A particle in a wavy disc with the harmonics 1, 4 and 6

A hard wall follows (ρ cos t, ρ sin t), with ρ = 1 + 0.2 cos t + 0.05 cos 4t + 0.02 cos 6t. Bound the lowest eigenvalue λ of the continuum −∇² inside.

Bounds, including those on the sums u and v, are rounded outwards (lower ones down, upper ones up). Percentages come from the printed bounds.

The area is 1.02145π, so Faber–Krahn gives λ ≥ 5.661. In polar coordinates, these two sums solve −∇²ψ = k²ψ exactly, for k = 2.36 and 2.44:

u = J₀(2.36r) + 0.48 J₁(2.36r) cos θ + 0.03 J₂(2.36r) cos 2θ − 0.07 J₃(2.36r) cos 3θ + 1.2 J₄(2.36r) cos 4θ − 1.6 J₅(2.36r) cos 5θ + 7.3 J₆(2.36r) cos 6θ
v = J₀(2.44r) + 0.52 J₁(2.44r) cos θ + 0.02 J₂(2.44r) cos 2θ − 0.13 J₃(2.44r) cos 3θ + 1.1 J₄(2.44r) cos 4θ − 1.5 J₅(2.44r) cos 5θ + 5.6 J₆(2.44r) cos 6θ

Along the part of the wall that symmetry doesn't repeat, with each term rounded to four decimals and left out if that gives zero:

t | r | u on the wall | v on the wall
0° | 1.270 | −0.2591 + 0.1632 + 0.0146 − 0.0216 + 0.1580 − 0.0686 + 0.0828 = 0.0693 | −0.2917 + 0.1567 + 0.0097 − 0.0424 + 0.1600 − 0.0739 + 0.0758 = −0.0058
15° | 1.218 | −0.2148 + 0.1781 + 0.0125 − 0.0142 + 0.0695 − 0.0149 = 0.0162 | −0.2505 + 0.1754 + 0.0084 − 0.0280 + 0.0706 − 0.0161 = −0.0402
30° | 1.128 | −0.1257 + 0.1883 + 0.0070 − 0.0545 + 0.0357 − 0.0436 = 0.0072 | −0.1653 + 0.1914 + 0.0047 − 0.0556 + 0.0387 − 0.0402 = −0.0263
45° | 1.091 | −0.0853 + 0.1621 + 0.0114 − 0.0978 + 0.0252 = 0.0156 | −0.1259 + 0.1665 + 0.0227 − 0.0999 + 0.0274 = −0.0092
60° | 1.095 | −0.0893 + 0.1140 − 0.0069 + 0.0163 − 0.0494 − 0.0181 + 0.0370 = 0.0036 | −0.1299 + 0.1170 − 0.0047 + 0.0323 − 0.0505 − 0.0196 + 0.0341 = −0.0213
75° | 1.077 | −0.0686 + 0.0605 − 0.0117 + 0.0111 + 0.0467 − 0.0324 = 0.0056 | −0.1096 + 0.0623 − 0.0080 + 0.0221 + 0.0478 − 0.0352 = −0.0206
90° | 1.030 | −0.0134 − 0.0131 + 0.0806 − 0.0264 = 0.0277 | −0.0549 − 0.0090 + 0.0826 − 0.0244 = −0.0057
105° | 0.973 | 0.0572 − 0.0671 − 0.0107 − 0.0089 + 0.0332 + 0.0206 = 0.0243 | 0.0157 − 0.0707 − 0.0074 − 0.0178 + 0.0341 + 0.0224 = −0.0237
120° | 0.895 | 0.1597 − 0.1361 − 0.0057 − 0.0103 − 0.0248 + 0.0073 + 0.0120 = 0.0021 | 0.1194 − 0.1451 − 0.0039 − 0.0207 − 0.0255 + 0.0079 + 0.0111 = −0.0568
135° | 0.809 | 0.2770 − 0.1972 − 0.0057 − 0.0344 − 0.0064 = 0.0333 | 0.2395 − 0.2126 − 0.0115 − 0.0356 − 0.0070 = −0.0272
150° | 0.782 | 0.3138 − 0.2419 + 0.0048 − 0.0152 − 0.0067 − 0.0055 = 0.0493 | 0.2774 − 0.2616 + 0.0033 − 0.0158 − 0.0073 − 0.0051 = −0.0091
165° | 0.832 | 0.2452 − 0.2684 + 0.0090 + 0.0061 + 0.0191 + 0.0027 = 0.0137 | 0.2068 − 0.2886 + 0.0062 + 0.0123 + 0.0197 + 0.0029 = −0.0407
180° | 0.870 | 0.1933 − 0.2749 + 0.0109 + 0.0096 + 0.0448 + 0.0127 + 0.0102 = 0.0066 | 0.1537 − 0.2942 + 0.0076 + 0.0194 + 0.0462 + 0.0139 + 0.0095 = −0.0439

A fine grid with a bound on the second derivative proves u ≥ 0.0011 and v ≤ −0.0051 on the whole wall. As v(0) = 1, a nodal domain of v lies inside, so λ ≤ 2.44² = 5.9536. If u were negative somewhere inside, that nodal domain would have the level 2.36², and so by Faber–Krahn an area of at least 1.038π. The area 1.02145π is too small. So u is positive, and by Barta λ ≥ 2.36² = 5.5696, which falls short of the first bound. Linear programs for the coefficients, which must leave a margin for the gaps in the grid, give:

highest order | lower | upper | gap/upper | time
0 | 3.58 | 9.52 | 62% | 0.2 s
1 | 4.88 | 6.35 | 23% | 0.3 s
2 | 5.14 | 6.28 | 18% | 0.4 s
4 | 5.49 | 5.97 | 8.0% | 0.5 s
7 | 5.68 | 5.80 | 2.1% | 0.7 s
11 | 5.708 | 5.767 | 1.0% | 1.1 s
17 | 5.727 | 5.748 | 0.37% | 1.6 s

The best lower bound, 5.727, beats Faber–Krahn by 1.2%.